Pairing of 18 active spin-½ atoms in shells of an isotropic three-dimensional trap: quasi-spin bounds

Above one frozen level, the model keeps five levels at ε = 0, 1, 2, 3, 4 (in model units), with room for Ω = 3, 6, 10, 15, 21 time-reversed pairs. All 18 spin-½ atoms are paired (seniority 0). With p_j pairs in level j, and S₊ = Σ S_j₊ creating a pair in any state,
H = 2 p₂ + 4 p₃ + 6 p₄ + 8 p₅ − G S₊S₋, G = 0.1.
Bound the lowest energy E in this sector.

Bounds are rounded outwards (lower ones down, upper ones up), and the terms that go into them to the safe side. Gaps come from the printed numbers, unless stated otherwise.

The levels are quasi-spins 3/2, 3, 5, 15/2, 21/2, with S_j₊S_j₋ = p_j(Ω_j − p_j + 1). The Fermi sea p = (3, 6, 0, 0, 0) gives E ≤ 12 − 0.1·(3·1 + 6·1) = 11.1. The total quasi-spin is ≤ 55/2, so its Casimir gives S₊S₋ ≤ 9·47 = 423 and E ≥ 12 − 0.1·423 = −30.3. The state φ that attains 423 fills each level to 9/55, and has energy (9/55)·310 − 42.3 ≤ 8.43.

Schur complement. The state φ draws 9 of 55 places without replacement, so its energy variance is (9·46/54)·[2068/55 − (310/55)²] ≤ 44.708. Orthogonal to φ the quasi-spin is ≤ 53/2, so S₊S₋ ≤ 8·46 and H ≥ 12 − 0.1·368 = −24.8. With φ's energy rounded down, the lower root of (8.427 − E)(−24.8 − E) = 44.708 gives E ≥ −26.10.

Cooper pairs as bosons. Since p_j ≥ S_j₊S_j₋/Ω_j, Cauchy–Schwarz shows that each pair has at least the energy z, for any z < 0 with G Σ Ω_j/(2ε_j − z) ≤ 1. At z = −1.408 that sum is 0.1·(3/1.408 + 6/3.408 + 10/5.408 + 15/7.408 + 21/9.408) < 1, so E ≥ 9·(−1.408) ≥ −12.68.

Cauchy–Schwarz. With weights w = 0.1, 0.16, 0.22, 0.25, 0.27 of sum 1, S₊S₋ ≤ Σ S_j₊S_j₋/w_j, so H ≥ Σ f_j(p_j) with convex f_j:
f₁ = −(0.1/0.1) p(4 − p), increments −3.00, −1.00, 1.00
f₂ = 2 p − (0.1/0.16) p(7 − p), increments −1.75, −0.50, 0.75, 2.00, 3.25, 4.50
f₃ = 4 p − (0.1/0.22) p(11 − p), increments −0.55, 0.36, 1.27, 2.18, …, 7.64
f₄ = 6 p − (0.1/0.25) p(16 − p), increments 0, 0.80, 1.60, 2.40, …, 11.20
f₅ = 8 p − (0.1/0.27) p(22 − p), increments 0.22, 0.96, 1.70, 2.44, …, 15.04
The 9 smallest increments end at 0.75 (next: 0.80) and give p = (2, 3, 2, 1, 1), so E ≥ −4 − 1.5 − 0.182 + 0 + 0.222 ≥ −5.46.

Barta. No off-diagonal element of H is positive, so E is at least the least local energy Hψ/ψ of any ψ > 0. With the amplitude Π x_j^p_j on each placement of the 9 pairs, Hψ/ψ = Σ 2ε_j p_j − G[9 + (Σ p_j/x_j)(Σ (Ω_j − p_j) x_j)]. For x = 1, 0.643, 0.359, 0.259, 0.203, the five lowest of the 574 fillings p and the highest are
(0, 0, 9, 0, 0): 36 − 0.1·(9 + 25.0697·15.365) ≥ −3.42
(0, 0, 0, 9, 0): 54 − 0.1·(9 + 34.7491·16.265) ≥ −3.42
(3, 0, 6, 0, 0): 24 − 0.1·(9 + 19.714·13.442) ≥ −3.40
(3, 6, 0, 0, 0): 12 − 0.1·(9 + 12.332·11.738) ≥ −3.38
(0, 0, 0, 8, 1): 56 − 0.1·(9 + 35.815·16.321) ≥ −3.36
(0, 5, 0, 0, 4): 42 − 0.1·(9 + 27.481·14.569) ≥ 1.06
So E ≥ −3.42.

The projected BCS state (S₁₊ + 0.58 S₂₊ + 0.35 S₃₊ + 0.24 S₄₊ + 0.18 S₅₊)⁹|0⟩/9! has a squared norm of about 31.5, the t⁹ coefficient of (1 + t)³ (1 + 0.3364 t)⁶ (1 + 0.1225 t)¹⁰ (1 + 0.0576 t)¹⁵ (1 + 0.0324 t)²¹. It has ⟨p⟩ ≈ 2.02, 2.40, 1.90, 1.47, 1.20 and, from unrounded values, Σ 2ε_j⟨p_j⟩ ≤ 30.8547 and ⟨S₊S₋⟩ ≥ 321.2646, so E ≤ 30.8547 − 0.1·321.2646 ≤ −1.271. Barta's least and greatest local energies Hψ/ψ for a converged ψ > 0 (574 components, 30 ms) give −1.286 ≤ E ≤ −1.285, with ⟨p⟩ ≈ 2.04, 2.43, 1.91, 1.45, 1.17. That upper bound is a gain of 12.385 on the sea, of which this projected state misses 0.11%.

The column G = 0.1 gives the gap from each lower bound above to −1.285, as a share of that gain. The other two use their own gains, and retuned, unrounded bounds.
method | G = 0.025 | G = 0.1 | G = 0.4 | time
Casimir | 11107% | 234% | 28% | <1 ms
Schur | 10875% | 200% | 13% | <1 ms
bosons | 4.4% | 92% | 16% | 0.1 s
Cauchy–Schwarz | 368% | 34% | 11% | 0.1 s
Barta | 576% | 17% | 0.32% | 50 ms